Temple and Lehmann bounds for a Coulomb potential with an exponential core in two dimensions, |m| = 1

In the continuum in two dimensions, H = −½∇² + V(r) in atomic units, with V(r) = −1/r + 2e^(−2r). Bound the lowest level E with |m| = 1, using N-term polynomials in r times r^(3/2) e^(−0.5r) or in r² times r^(3/2) e^(−0.07r²) as reduced radial functions. Errors are relative to the binding energy.

Bounds are rounded outwards (lower ones down, upper ones up), and Temple's parameter ρ is rounded down. Errors and the gap come from the printed numbers.

Temple's bound, E ≥ ⟨H⟩ − σ²/(ρ − ⟨H⟩) with σ² = ⟨H²⟩ − ⟨H⟩², follows from (H − E)(H − ρ) ≥ 0. It needs a ρ above ⟨H⟩ and no higher than the rest of this sector's spectrum. Interval arithmetic shows V ≥ −1/r. That Coulomb potential, a constant plus ½[−b/r] with b = 2, adds ½[−b²/(2n + 3)²] to that constant for n nodes. It therefore has its second level at ½[−(2/5)²] ≈ −0.0800, so take ρ = −0.08. For reference, node counting gives −0.1853265 < E < −0.1853264. The tables give the N-term Ritz upper bound, that state's variance and Temple bound, and Lehmann's lower bound. Brackets give errors from the middle of the node count's interval.

For u = r^(3/2) e^(−0.5r), Hu/u = −0.25/r − 0.125 + 2e^(−2r). ⟨1/r⟩ = 1/3 ≈ 0.33333333 and ⟨e^(−2r)⟩ = 1/81 ≈ 0.012345679, so ⟨H⟩ ≈ −0.183641975. The square is 0.0625/r² + 0.0625/r + 0.015625 − e^(−2r)/r − 0.5e^(−2r) + 4e^(−4r), so ⟨H²⟩ ≈ 0.010416667 + 0.020833333 + 0.015625000 − 0.012345679 − 0.006172840 + 0.006400000 ≈ 0.034756481 and σ² ≈ 0.00103211. Temple subtracts 0.00103211/0.103642 ≈ 0.0099584.
With u normalized and ru added, the matrices of 1, H and H² are S ≈ [[1, 4], [4, 20]], H ≈ [[−0.183642, −0.717078], [−0.717078, −2.94513]] and G ≈ [[0.0347565, 0.126519], [0.126519, 0.558789]]. From the unrounded entries, Ritz's equation is λ² + 0.220336λ + 0.00666210 ≈ 0. Lehmann's bound, the best Temple bound in the span, is the root below ρ of det(G − ρH − λ(H − ρS)), here λ² − 0.304882λ − 0.0932410 ≈ 0.
N | Ritz | its σ² | its Temple bound | Lehmann
1 | −0.1836419 (0.91%) | 0.001032106 | −0.1937 (4.5%) | −0.1937 (4.5%)
2 | −0.18416 (0.63%) | 0.00155 | −0.200 (7.9%) | −0.1889 (1.9%)
3 | −0.18484 (0.26%) | 0.000628 | −0.1909 (3.0%) | −0.1885 (1.7%)
4 | −0.18520 (0.068%) | 0.000303 | −0.1881 (1.5%) | −0.1878 (1.3%)
6 | −0.185304 (0.012%) | 0.000433 | −0.1895 (2.3%) | −0.1876 (1.2%)
8 | −0.185306 (0.011%) | 0.000359 | −0.1888 (1.9%) | −0.1867 (0.74%)
At N = 8 (60 ms), the Ritz state's innermost 1% of probability carries 94% of σ², and its outermost 1% carries under 1%. The node count's ρ = −0.072 would take Lehmann's bound to −0.18557 (0.13%).

For u = r^(3/2) e^(−0.07r²), Hu/u = −1/r + 0.28 − 0.0098r² + 2e^(−2r). ⟨1/r⟩ = √14 √π/20 ≈ 0.3315958, ⟨r²⟩ = 100/7 ≈ 14.28571 and ⟨e^(−2r)⟩ ≈ 0.008636424, so ⟨H⟩ ≈ −0.1743229. The square is 1/r² − 0.56/r + 0.0784 + 0.0196r − 0.005488r² + 0.00009604r⁴ − 4e^(−2r)/r + 1.12e^(−2r) − 0.0392r²e^(−2r) + 4e^(−4r), so ⟨H²⟩ ≈ 0.140000 − 0.185694 + 0.078400 + 0.069635 − 0.078400 + 0.029400 − 0.028120 + 0.009673 − 0.001019 + 0.003130 ≈ 0.037005 and σ² ≈ 0.006617. Temple subtracts 0.006617/0.09432 ≈ 0.07015.
Adding r²u gives S ≈ [[1, 14.2857], [14.2857, 306.122]], H ≈ [[−0.174323, −2.5008], [−2.5008, −34.5814]] and G ≈ [[0.037005, 0.503192], [0.503192, 8.3754]]. From the unrounded entries, Ritz's equation is λ² + 0.161641λ − 0.00221175 ≈ 0. Lehmann's is λ² + 0.0689476λ − 0.0419772 ≈ 0.
N | Ritz | its σ² | its Temple bound | Lehmann
1 | −0.174 (6.1%) | 0.00662 | −0.245 (32%) | −0.245 (32%)
2 | −0.174 (6.1%) | 0.00659 | −0.245 (32%) | −0.243 (31%)
3 | −0.1826 (1.5%) | 0.00411 | −0.223 (20%) | −0.214 (15%)
4 | −0.1828 (1.4%) | 0.00405 | −0.223 (20%) | −0.214 (15%)
6 | −0.1842 (0.61%) | 0.00320 | −0.215 (16%) | −0.206 (11%)
8 | −0.18472 (0.33%) | 0.00279 | −0.212 (14%) | −0.202 (9.0%)
At N = 8 (2.0 s), the Ritz state's innermost 1% of probability carries 85% of σ², and its outermost 1% carries 1%.

With ρ = −0.08, the tables give at best −0.1867 ≤ E ≤ −0.185306, a gap of 0.75%.